Rydberg blockade on a king's graph with vacancies (20 atoms), at detuning Δ = 1.5

20 atoms sit on a square grid of spacing 1 (dots are empty):
  1  2  .  3  .
  4  .  5  6  7
  8  9 10 11 12
 13 14 15 16  .
 17  . 18 19 20
A radius of 1.6 blockades 47 pairs. No such pair may be doubly excited. In units of half the Rabi frequency, H = −Σ σˣᵢ − Δk on the allowed configurations, where k counts excited atoms and Δ = 1.5. Bound the lowest energy E₀.

Bounds, including those on Hψ/ψ, ⟨k⟩ and the cliques' levels, are rounded outwards (lower ones down, upper ones up). Widths come from the printed bounds.

Keeping the blockade only inside the cliques {1,2,4}, {3,5}, {6,7,11,12}, {8,9,13,14}, {10}, {15,16,18,19}, {17}, {20} enlarges the space, which can only lower the energy. Each clique is then a superatom whose drive grows as √size, with lowest level −(1.5 + √(2.25 + 4×4))/2 > −2.887, −(1.5 + √(2.25 + 4×3))/2 > −2.638, −(1.5 + √(2.25 + 4×2))/2 > −2.351 and −(1.5 + √(2.25 + 4×1))/2 = −2, so E₀ ≥ −3×2.887 − 2.638 − 2.351 − 3×2 = −19.65.

Off-diagonal elements are ≤ 0, so E₀ ≥ min Hψ/ψ for any ψ > 0 (Barta). The N(k) configurations with k excitations leave at most F(k) atoms free to be excited. Take ψ = 1ᵏ. Then Hψ/ψ (last column) is lowest for an excited set that leaves the most free:
k | N | such a set | its free atoms | F | −k − 1.5k − F ≥
0 | 1 | {} | {1…20} | 20 | −20
1 | 20 | {1} | {3,5…20} | 17 | −19.5
2 | 143 | {1,17} | {3,5…12,15,16,18,19,20} | 14 | −19
3 | 468 | {1,8,17} | {3,5,6,7,10,11,12,15,16,18,19,20} | 12 | −19.5
4 | 739 | {1,8,17,20} | {3,5,6,7,10,11,12,15,18} | 9 | −19
5 | 554 | {1,8,17,18,20} | {3,5,6,7,10,11,12} | 7 | −19.5
6 | 204 | {3,10,12,17,18,20} | {1,2,4,8} | 4 | −19
7 | 35 | {3,8,10,12,17,18,20} | {1,2} | 2 | −19.5
8 | 2 | {1,3,8,10,12,17,18,20} | {} | 0 | −20
So this ψ gives E₀ ≥ −20.00. From above, ψ = 1.9ᵏ weights the rows by N×3.61ᵏ ≈ 1, 72.2, 1864, 22,017, 125,509, 339,661, 451,516, 279,652, 57,688. The unrounded weights give ⟨k⟩ ≥ 5.789, so E₀ ≤ −(1.5 + 2/1.9)⟨k⟩ ≤ −14.77.

Now let ψ be any function of k. Barta gives E₀ ≥ −19.3 if every ratio r(k) = ψ(k+1)/ψ(k) has F(k)r(k) ≤ 19.3 − 1.5k − k/r(k−1). Rounding each down:
  r(0) = 19.3/20 → 0.965
  r(1) = (19.3 − 1.5 − 1/0.965)/17 → 0.9861
  r(2) = (19.3 − 3 − 2/0.9861)/14 → 1.0194
  r(3) = (19.3 − 4.5 − 3/1.0194)/12 → 0.988
  r(4) = (19.3 − 6 − 4/0.988)/9 → 1.0279
  r(5) = (19.3 − 7.5 − 5/1.0279)/7 → 0.9908
  r(6) = (19.3 − 9 − 6/0.9908)/4 → 1.061
  r(7) = (19.3 − 10.5 − 7/1.061)/2 → 1.1012
and finally 19.3 − 12 − 8/1.1012 ≈ 0.035 ≥ 0. This is a tridiagonal eigenproblem with squared off-diagonals (k+1)F(k) = 20, 34, 42, 48, 45, 42, 28, 16. Rayleigh's upper bound replaces F(k) by its mean (k+1)N(k+1)/N(k), giving 20, 2²×143/20 ≈ 28.6, 3²×468/143 ≈ 29.5, 4²×739/468 ≈ 25.3, 5²×554/739 ≈ 18.7, 6²×204/554 ≈ 13.3, 7²×35/204 ≈ 8.41, 8²×2/35 ≈ 3.66.

Barta's and Rayleigh's bounds, each optimized separately, with parameters counted after symmetry and widths relative to the 4.5096 that driving provably gains below −12:
  ψ(k), from the two tridiagonal eigenvalues (8 parameters): [−19.2978, −14.9329], 96.8%
  a factor per excited atom (20 parameters, 0.2 s): [−17.7847, −16.4976], 29%
  × a function of k (27 parameters, 0.1 s): [−17.2922, −16.5003], 18%
  × a factor per free atom (44 parameters, 0.9 s): [−16.6196, −16.5087], 2.5%
  × pair factors at distance 2 in the blockade graph (98 parameters, 9 s): [−16.5450, −16.5092], 0.79%
  eigenvector (all 2166 configurations): [−16.5097, −16.5096]

Eigenvectors also give E₀ ≥ −15.0439 at Δ = 1.25 and −18.0693 at 1.75. By concavity in Δ, the ground state's ⟨k⟩ lies between 4(16.5096 − 15.0439) = 5.8628 and 4(18.0693 − 16.5096) = 6.2388.